How many bosons? The ground state of the Bose–Hubbard model on a star with three arms

The bonds ⟨ij⟩ are 1–2, 1–3, 1–4. Any number N of bosons have H = −Σ t(bᵢ†bⱼ + bⱼ†bᵢ) + Σ U nᵢ(nᵢ − 1)/2 − μN. Enclose the lowest eigenvalue E₀ for
  (a) t = 1; U = 8; μ = 0
  (b) t = 3; U = 4; μ = −5

Bounds are rounded outwards (lower ones down, upper ones up). Percentages come from the rounded numbers as printed.

(a) For positive ψ and no positive off-diagonal element, the least ratio Hψ/ψ is a lower bound (Barta). For one boson, the hopping maps (7, 4, 4, 4) to (−12, −7, −7, −7), so it gives each boson at least −7/4. The energy is thus at least −(7/4)N plus 8 times the number of pairs that share a site when the bosons are spread evenly. For N = 0, 1, 2, … that is 0, −7/4, −7/2, −21/4, −7, −3/4, 11/2, 47/4, and this convex bound rises from there. Within each sector below, H is written without −μN, and E(N) is its lowest level.

Take N = 4. Use the symmetric wavefunction ψ of the N positions, labelled by the sites' occupations. A hop from a site with n bosons then carries a factor n. No off-diagonal element is positive, so by Perron–Frobenius some ground state is nonnegative and has every symmetry. Up to the site permutations (2 3 4) and (2 3), the amplitudes (with their weights) are ψ₁ on 4000 (1), ψ₂ on 3100 (12), ψ₃ on 2200 (18), ψ₄ on 2110 (36), ψ₅ on 1300 (12), ψ₆ on 1210 (72), ψ₇ on 1111 (24), ψ₈ on 0400 (3), ψ₉ on 0310 (24), ψ₁₀ on 0220 (18), ψ₁₁ on 0211 (36). The weight w counts the configurations that share an amplitude, times N!/Π nᵢ!. H is symmetric for the squared norm Σ wψ², and ⟨H⟩ = Σ wψ(Hψ)/Σ wψ². On the amplitudes, H acts as
  (Hψ)₁ = 48ψ₁ − 12ψ₂
  (Hψ)₂ = −ψ₁ + 24ψ₂ − 3ψ₃ − 6ψ₄
  (Hψ)₃ = −2ψ₂ + 16ψ₃ − 2ψ₅ − 4ψ₆
  (Hψ)₄ = −2ψ₂ + 8ψ₄ − 4ψ₆ − 2ψ₇
  (Hψ)₅ = −3ψ₃ + 24ψ₅ − ψ₈ − 2ψ₉
  (Hψ)₆ = −ψ₃ − 2ψ₄ + 8ψ₆ − ψ₉ − ψ₁₀ − ψ₁₁
  (Hψ)₇ = −3ψ₄ − 3ψ₁₁
  (Hψ)₈ = −4ψ₅ + 48ψ₈
  (Hψ)₉ = −ψ₅ − 3ψ₆ + 24ψ₉
  (Hψ)₁₀ = −4ψ₆ + 16ψ₁₀
  (Hψ)₁₁ = −2ψ₆ − 2ψ₇ + 8ψ₁₁
ψ = (1, 3, 2, 8, 1, 3, 29, 1, 1, 1, 7) gives Hψ = (12, 17, 12, −12, 15, −3, −45, 44, 14, 4, −8), with ratios of about 12, 5.67, 6, −1.5, 15, −1, −1.55, 44, 14, 4, −1.14. The least gives E(4) ≥ −45/29 ≥ −1.5518, and ⟨H⟩ = (12 + 612 + 432 − 3456 + 180 − 648 − 31320 + 132 + 336 + 72 − 2016)/(1 + 108 + 72 + 2304 + 12 + 648 + 20184 + 3 + 24 + 18 + 1764) ≤ −1.4187. With μ that is [−1.5518, −1.4187].

Take N = 3. The amplitudes (with their weights) are ψ₁ on 3000 (1), ψ₂ on 2100 (9), ψ₃ on 1200 (9), ψ₄ on 1110 (18), ψ₅ on 0300 (3), ψ₆ on 0210 (18), ψ₇ on 0111 (6). Now
  (Hψ)₁ = 24ψ₁ − 9ψ₂
  (Hψ)₂ = −ψ₁ + 8ψ₂ − 2ψ₃ − 4ψ₄
  (Hψ)₃ = −2ψ₂ + 8ψ₃ − ψ₅ − 2ψ₆
  (Hψ)₄ = −2ψ₂ − 2ψ₆ − ψ₇
  (Hψ)₅ = −3ψ₃ + 24ψ₅
  (Hψ)₆ = −ψ₃ − 2ψ₄ + 8ψ₆
  (Hψ)₇ = −3ψ₄
ψ = (3, 6, 2, 14, 1, 3, 17) gives Hψ = (18, −15, −3, −35, 18, −6, −42), with ratios of about 6, −2.5, −1.5, −2.5, 18, −2, −2.47. The least gives E(3) ≥ −5/2 = −2.5, and ⟨H⟩ = (54 − 810 − 54 − 8820 + 54 − 324 − 4284)/(9 + 324 + 36 + 3528 + 3 + 162 + 1734) = −394/161 ≤ −2.4472. With μ that is [−2.5, −2.4472].

Take N = 2. The amplitudes (with their weights) are ψ₁ on 2000 (1), ψ₂ on 1100 (6), ψ₃ on 0200 (3), ψ₄ on 0110 (6). Now
  (Hψ)₁ = 8ψ₁ − 6ψ₂
  (Hψ)₂ = −ψ₁ − ψ₃ − 2ψ₄
  (Hψ)₃ = −2ψ₂ + 8ψ₃
  (Hψ)₄ = −2ψ₂
ψ = (23, 40, 8, 33) gives Hψ = (−56, −97, −16, −80), with ratios of about −2.43, −2.425, −2, −2.42. The least gives E(2) ≥ −56/23 ≥ −2.4348, and ⟨H⟩ = (−1288 − 23280 − 384 − 15840)/(529 + 9600 + 192 + 6534) ≤ −2.4201. With μ that is [−2.4348, −2.4201].

Every untreated N is above −2.4472 by the first list. Comparing the intervals, the ground state has N = 3.

Hence −2.5 ≤ E₀ ≤ −2.4472, a gap of 2.2% of the trial energy's depth below the vacuum (at 0). Numerically (uncertified) E₀ ≈ −2.4618, so the lower bound has 72% of the slack.

(b) For one boson, the hopping maps (7, 4, 4, 4) to (−36, −21, −21, −21), so it gives each boson at least −21/4. The energy is thus at least −(1/4)N plus 4 times the number of pairs that share a site when the bosons are spread evenly. For N = 0, 1, 2, … that is 0, −1/4, −1/2, −3/4, −1, 11/4, 13/2, 41/4, and this convex bound rises from there.

Take N = 4. Up to the site permutations (2 3 4) and (2 3), the amplitudes (with their weights) are ψ₁ on 4000 (1), ψ₂ on 3100 (12), ψ₃ on 2200 (18), ψ₄ on 2110 (36), ψ₅ on 1300 (12), ψ₆ on 1210 (72), ψ₇ on 1111 (24), ψ₈ on 0400 (3), ψ₉ on 0310 (24), ψ₁₀ on 0220 (18), ψ₁₁ on 0211 (36). Now
  (Hψ)₁ = 24ψ₁ − 36ψ₂
  (Hψ)₂ = −3ψ₁ + 12ψ₂ − 9ψ₃ − 18ψ₄
  (Hψ)₃ = −6ψ₂ + 8ψ₃ − 6ψ₅ − 12ψ₆
  (Hψ)₄ = −6ψ₂ + 4ψ₄ − 12ψ₆ − 6ψ₇
  (Hψ)₅ = −9ψ₃ + 12ψ₅ − 3ψ₈ − 6ψ₉
  (Hψ)₆ = −3ψ₃ − 6ψ₄ + 4ψ₆ − 3ψ₉ − 3ψ₁₀ − 3ψ₁₁
  (Hψ)₇ = −9ψ₄ − 9ψ₁₁
  (Hψ)₈ = −12ψ₅ + 24ψ₈
  (Hψ)₉ = −3ψ₅ − 9ψ₆ + 12ψ₉
  (Hψ)₁₀ = −12ψ₆ + 8ψ₁₀
  (Hψ)₁₁ = −6ψ₆ − 6ψ₇ + 4ψ₁₁
ψ = (36, 38, 25, 38, 11, 23, 35, 4, 9, 13, 19) gives Hψ = (−504, −561, −370, −562, −159, −334, −513, −36, −132, −172, −272), with ratios of about −14, −14.76, −14.8, −14.79, −14.45, −14.52, −14.66, −9, −14.67, −13.23, −14.32. The least gives E(4) ≥ −74/5 = −14.8, and ⟨H⟩ = (−18144 − 255816 − 166500 − 768816 − 20988 − 553104 − 430920 − 432 − 28512 − 40248 − 186048)/(1296 + 17328 + 11250 + 51984 + 1452 + 38088 + 29400 + 48 + 1944 + 3042 + 12996) ≤ −14.6274. With μ that is [5.2, 5.3726].

Take N = 3. The amplitudes (with their weights) are ψ₁ on 3000 (1), ψ₂ on 2100 (9), ψ₃ on 1200 (9), ψ₄ on 1110 (18), ψ₅ on 0300 (3), ψ₆ on 0210 (18), ψ₇ on 0111 (6). Now
  (Hψ)₁ = 12ψ₁ − 27ψ₂
  (Hψ)₂ = −3ψ₁ + 4ψ₂ − 6ψ₃ − 12ψ₄
  (Hψ)₃ = −6ψ₂ + 4ψ₃ − 3ψ₅ − 6ψ₆
  (Hψ)₄ = −6ψ₂ − 6ψ₆ − 3ψ₇
  (Hψ)₅ = −9ψ₃ + 12ψ₅
  (Hψ)₆ = −3ψ₃ − 6ψ₄ + 4ψ₆
  (Hψ)₇ = −9ψ₄
ψ = (30, 27, 15, 22, 6, 11, 16) gives Hψ = (−369, −336, −186, −276, −63, −133, −198), with ratios of about −12.3, −12.44, −12.4, −12.55, −10.5, −12.09, −12.375. The least gives E(3) ≥ −138/11 ≥ −12.5455, and ⟨H⟩ = (−11070 − 81648 − 25110 − 109296 − 1134 − 26334 − 19008)/(900 + 6561 + 2025 + 8712 + 108 + 2178 + 1536) = −4560/367 ≤ −12.4250. With μ that is [2.4545, 2.5750].

Take N = 2. The amplitudes (with their weights) are ψ₁ on 2000 (1), ψ₂ on 1100 (6), ψ₃ on 0200 (3), ψ₄ on 0110 (6). Now
  (Hψ)₁ = 4ψ₁ − 18ψ₂
  (Hψ)₂ = −3ψ₁ − 3ψ₃ − 6ψ₄
  (Hψ)₃ = −6ψ₂ + 4ψ₃
  (Hψ)₄ = −6ψ₂
ψ = (27, 20, 9, 13) gives Hψ = (−252, −186, −84, −120), with ratios of about −9.33, −9.3, −9.33, −9.23. The least gives E(2) ≥ −28/3 ≥ −9.3334, and ⟨H⟩ = (−6804 − 22320 − 2268 − 9360)/(729 + 2400 + 243 + 1014) = −6792/731 ≤ −9.2913. With μ that is [0.6666, 0.7087].

Take N = 1. The amplitudes (with their weights) are ψ₁ on 1000 (1), ψ₂ on 0100 (3). Now
  (Hψ)₁ = −9ψ₂
  (Hψ)₂ = −3ψ₁
ψ = (26, 15) gives Hψ = (−135, −78), with ratios of about −5.19, −5.2. The least gives E(1) ≥ −26/5 = −5.2, and ⟨H⟩ = (−3510 − 3510)/(676 + 675) = −7020/1351 ≤ −5.1961. With μ that is [−0.2, −0.1961].

Every untreated N is above −0.1961 by the first list. Comparing the intervals, the ground state has N = 1.

Hence −0.2 ≤ E₀ ≤ −0.1961, a gap of 2.0% of the trial energy's depth below the vacuum (at 0). Numerically E₀ ≈ −0.19615, so the lower bound has 99% of the slack.